Charge transfer with five strictly correlated electrons on 10 sites of a triangular lattice

A finite lattice model has five electrons, at most one per site. Along two unit vectors at 60°, the sites are A (1,0), B (2,0), C (3,0), D (0,1), E (1,1), F (0,2), G (2,2), H (3,2), J (0,3), K (1,3):

   A B C
  D E
   F   G H
    J K

The softened Coulomb pair energy 200/√(r² + 1) is rounded to w = 141, 100, 89, 71, 63, 55, 53 at squared distances r² = 1, 3, 4, 7, 9, 12, 13. For 0 ≤ x ≤ 0.9 the mean occupations are ρ = A 0.5, B x, C 0.6, D 0.7, E 0.4, F 0.9 − x, G 0.3, H 0.9 − x, J 0.7, K x. A plan is a mixture of configurations (lists of occupied sites) with these means, and V(x) is the least mean repulsion of any plan.

The pair energies are
    B   C   D   E   F   G   H   J   K
A 141  89 141 141 100  71  55  71  63
B     141 100 141  89  89  71  71  71
C          71 100  71 100  89  63  71
D             141 141  71  53  89  71
E                 141 100  71 100  89
F                      89  63 141 100
G                         141 100 141
H                              71 100
J                                 141

Lower bounds. For a potential u on the sites, let c be the least of repulsion minus summed u over the 252 configurations. Averaging over a plan gives V(x) ≥ c + Σ u_i ρ_i(x), a line of slope u_B + u_K − u_F − u_H. Each u below is optimal at the stated x, and a configuration that attains c is in brackets.
1. At x = 0, u = (81, 56, 19, 122, 162, 166, 84, 0, 73, 42) has c = 944 − 472 = 472 (ACDFG) and Σuρ = 427.8 − 68x, so V ≥ 899.8 − 68x.
2. At x = 0.9, u = (147, 189, 88, 121, 202, 116, 106, 0, 95, 110) has c = 936 − 650 = 286 (ABCFK) and Σuρ = 494.5 + 183x, so V ≥ 780.5 + 183x.
3. Lines 1 and 2 cross at x ≈ 0.48, where u = (108, 127, 67, 114, 172, 143, 82, 0, 106, 86) has c = 873 − 484 = 389 (ABFHJ) and Σuρ = 470.3 + 70x, so V ≥ 859.3 + 70x.
4. Lines 1 and 3 cross at x ≈ 0.29, where u = (118, 101, 42, 135, 182, 164, 82, 0, 86, 56) has c = 944 − 541 = 403 (ACDFG) and Σuρ = 483.9 − 7x, so V ≥ 886.9 − 7x.
5. Lines 2 and 3 cross at x ≈ 0.70, where u = (132, 151, 73, 132, 190, 135, 94, 0, 98, 98) has c = 944 − 607 = 337 (ABDGJ) and Σuρ = 496.5 + 114x, so V ≥ 833.5 + 114x.
6. Lines 1 and 4 cross at x ≈ 0.21, where u = (107, 79, 31, 135, 171, 164, 82, 0, 86, 56) has c = 944 − 519 = 425 (ACDFG) and Σuρ = 467.4 − 29x, so V ≥ 892.4 − 29x.
7. Lines 3 and 4 cross at x ≈ 0.36, where u = (118, 102, 42, 134, 182, 163, 82, 0, 116, 86) has c = 873 − 499 = 374 (ABFHJ) and Σuρ = 503.3 + 25x, so V ≥ 877.3 + 25x.
8. Lines 3 and 5 cross at x ≈ 0.59, where u = (110, 134, 67, 116, 179, 145, 94, 0, 108, 93) has c = 962 − 591 = 371 (ABFGJ) and Σuρ = 482.3 + 82x, so V ≥ 853.3 + 82x.
9. Lines 2 and 5 cross at x ≈ 0.77, where u = (137, 166, 88, 127, 195, 125, 106, 0, 88, 100) has c = 936 − 616 = 320 (ABCFK) and Σuρ = 494.1 + 141x, so V ≥ 814.1 + 141x.
10. Lines 1 and 6 cross at x ≈ 0.19, where u = (85, 56, 19, 124, 160, 164, 82, 0, 75, 44) has c = 944 − 474 = 470 (ACDFG) and Σuρ = 429.4 − 64x, so V ≥ 899.4 − 64x.
11. Lines 5 and 8 cross at x ≈ 0.62, where u = (120, 139, 67, 126, 184, 135, 94, 0, 98, 98) has c = 853 − 492 = 361 (ABFHK) and Σuρ = 480.3 + 102x, so V ≥ 841.3 + 102x.
12. Lines 5 and 9 cross at x ≈ 0.72, where u = (132, 161, 83, 122, 190, 125, 101, 0, 88, 95) has c = 936 − 596 = 340 (ABCFK) and Σuρ = 481.6 + 131x, so V ≥ 821.6 + 131x.

Upper bounds. At both ends, and wherever the highest line changes, a plan attains it:
x = 0: 0.3 CDFHJ + 0.2 ADFGH + 0.2 AEFHJ + 0.1 ACFGJ + 0.1 CDEFH + 0.1 CDEHJ costs 0.3·852 + 0.2·925 + 0.2·954 + 0.1·895 + 0.1·941 + 0.1·848 = 899.8.
Lines 1 and 10, x = 0.4/4 = 0.1: 0.2 CDEHJ + 0.2 CDFHJ + 0.1 ACDFG + 0.1 ACFGJ + 0.1 ADFGH + 0.1 AEFHJ + 0.1 AEFHK + 0.1 BDFHJ costs 0.2·848 + 0.2·852 + 0.1·944 + 0.1·895 + 0.1·925 + 0.1·954 + 0.1·923 + 0.1·889 = 893.
Lines 10 and 6, x = 7/35 = 0.2: 0.3 CDEHJ + 0.2 ACFGJ + 0.2 BDFHJ + 0.1 ACDFG + 0.1 ADFHK + 0.1 AEFHK costs 0.3·848 + 0.2·895 + 0.2·889 + 0.1·944 + 0.1·887 + 0.1·923 = 886.6.
Lines 6 and 4, x = 5.5/22 = 0.25: 0.25 CDEHJ + 0.2 BDFHJ + 0.15 ACFGJ + 0.15 AEFHK + 0.1 ACDGJ + 0.05 ACDFG + 0.05 ACDFK + 0.05 BDFHK costs 0.25·848 + 0.2·889 + 0.15·895 + 0.15·923 + 0.1·866 + 0.05·944 + 0.05·918 + 0.05·859 = 885.15.
Lines 4 and 7, x = 9.6/32 = 0.3: 0.2 ACDGJ + 0.2 BDFHJ + 0.2 CDEHJ + 0.1 ACEFK + 0.1 ACFGJ + 0.1 AEFHK + 0.1 BDFHK costs 0.2·866 + 0.2·889 + 0.2·848 + 0.1·965 + 0.1·895 + 0.1·923 + 0.1·859 = 884.8.
Lines 7 and 3, x = 18/45 = 0.4: 0.2 ACFGJ + 0.2 BDEHJ + 0.2 BDFHK + 0.1 ACDGJ + 0.1 ACDJK + 0.1 ACEFK + 0.1 CDEHJ costs 0.2·895 + 0.2·908 + 0.2·859 + 0.1·866 + 0.1·870 + 0.1·965 + 0.1·848 = 887.3.
Lines 3 and 8, x = 6/12 = 0.5: 0.2 ACDGJ + 0.2 BDEHJ + 0.2 BDFHK + 0.1 ACEFK + 0.1 ACEJK + 0.1 ACFGJ + 0.1 BCDJK costs 0.2·866 + 0.2·908 + 0.2·859 + 0.1·965 + 0.1·928 + 0.1·895 + 0.1·889 = 894.3.
Lines 8 and 11, x = 12/20 = 0.6: 0.2 ACDGJ + 0.2 BCDJK + 0.1 ABFHK + 0.1 ACEFK + 0.1 ACEJK + 0.1 BDEGJ + 0.1 BDEHJ + 0.1 BDFHK costs 0.2·866 + 0.2·889 + 0.1·853 + 0.1·965 + 0.1·928 + 0.1·1002 + 0.1·908 + 0.1·859 = 902.5.
Lines 11 and 5, x = 7.8/12 = 0.65: 0.25 BCDJK + 0.15 ABFHK + 0.15 ACDGJ + 0.15 BDEGJ + 0.1 ACEFK + 0.05 ACDJK + 0.05 ACEJK + 0.05 BDEHJ + 0.05 BDEHK costs 0.25·889 + 0.15·853 + 0.15·866 + 0.15·1002 + 0.1·965 + 0.05·870 + 0.05·928 + 0.05·908 + 0.05·908 = 907.6.
Lines 5 and 12, x = 11.9/17 = 0.7: 0.3 BCDJK + 0.1 ABDGJ + 0.1 ABFHK + 0.1 ACDGJ + 0.1 ACEFK + 0.1 ACEJK + 0.1 BDEGJ + 0.1 BDEHK costs 0.3·889 + 0.1·944 + 0.1·853 + 0.1·866 + 0.1·965 + 0.1·928 + 0.1·1002 + 0.1·908 = 913.3.
Lines 12 and 9, x = 7.5/10 = 0.75: 0.3 BCDJK + 0.2 ABDGJ + 0.15 ACEJK + 0.15 BDEHK + 0.1 ACEFK + 0.05 ABFGK + 0.05 BCDGJ costs 0.3·889 + 0.2·944 + 0.15·928 + 0.15·908 + 0.1·965 + 0.05·954 + 0.05·895 = 919.85.
Lines 9 and 2, x = 33.6/42 = 0.8: 0.3 BCDJK + 0.2 ABDGJ + 0.2 ACEJK + 0.1 ABCFK + 0.1 BDEGK + 0.1 BDEHK costs 0.3·889 + 0.2·944 + 0.2·928 + 0.1·936 + 0.1·1014 + 0.1·908 = 926.9.
x = 0.9: 0.4 BCDJK + 0.2 ABDGK + 0.1 ABEGJ + 0.1 ABEJK + 0.1 ACEJK + 0.1 BCDEK costs 0.4·889 + 0.2·959 + 0.1·1025 + 0.1·1029 + 0.1·928 + 0.1·996 = 945.2.
Mixing neighbouring plans attains it in between, so V is exact throughout. Its greatest sag below its end-to-end chord is 32.68, and relative to that the largest gap was 77% with 2 lines, 15% with 3 or 4, 5.7% with 5 or 6, 4.1% with 7 or 8, 1.1% with 9 or 10 and 0.96% with 11.

At a kink two potentials are optimal, so their difference stops a combination of counts n from fluctuating:
x | slope | in every optimal plan
0.1 | −68 → −64 | 3n(A) + 2n(DJK) + n(BCH) = 6, and also n(ADJK) = 2
0.2 | −64 → −29 | 23n(B) + 22n(A) + 12n(CK) + 11n(DEJ) = 45, and also n(GH) = 1
0.25 | −29 → −7 | 2n(B) + n(ACE) = 2
0.3 | −7 → 25 | 30n(JK) + n(B) − n(DF) = 29, and also n(JK) = 1
0.4 | 25 → 70 | 7n(BC) + 2n(GHK) − 2n(DF) = 7, and also n(BC) = 1
0.5 | 70 → 82 | 10n(G) + 5n(BEK) − 2n(CH) = 8, and also n(CH) = 1
0.6 | 82 → 102 | 2n(AD) + n(BEK) − 2n(FJ) = 2, and also n(FJ) = 1
0.65 | 102 → 114 | 2n(AB) + n(CDE) = 4
0.7 | 114 → 131 | 20n(BC) + 17n(G) + 10n(AEH) + 7n(K) = 47, and also n(GK) = 1
0.75 | 131 → 141 | n(FHJ) = 1
0.8 | 141 → 183 | 23n(B) + 10n(AK) + 7n(EJ) − 6n(D) − 9n(F) = 34, and also n(ADK) = 2
For any bias b between 25 and 70, V(x) − bx is least at x = 0.4.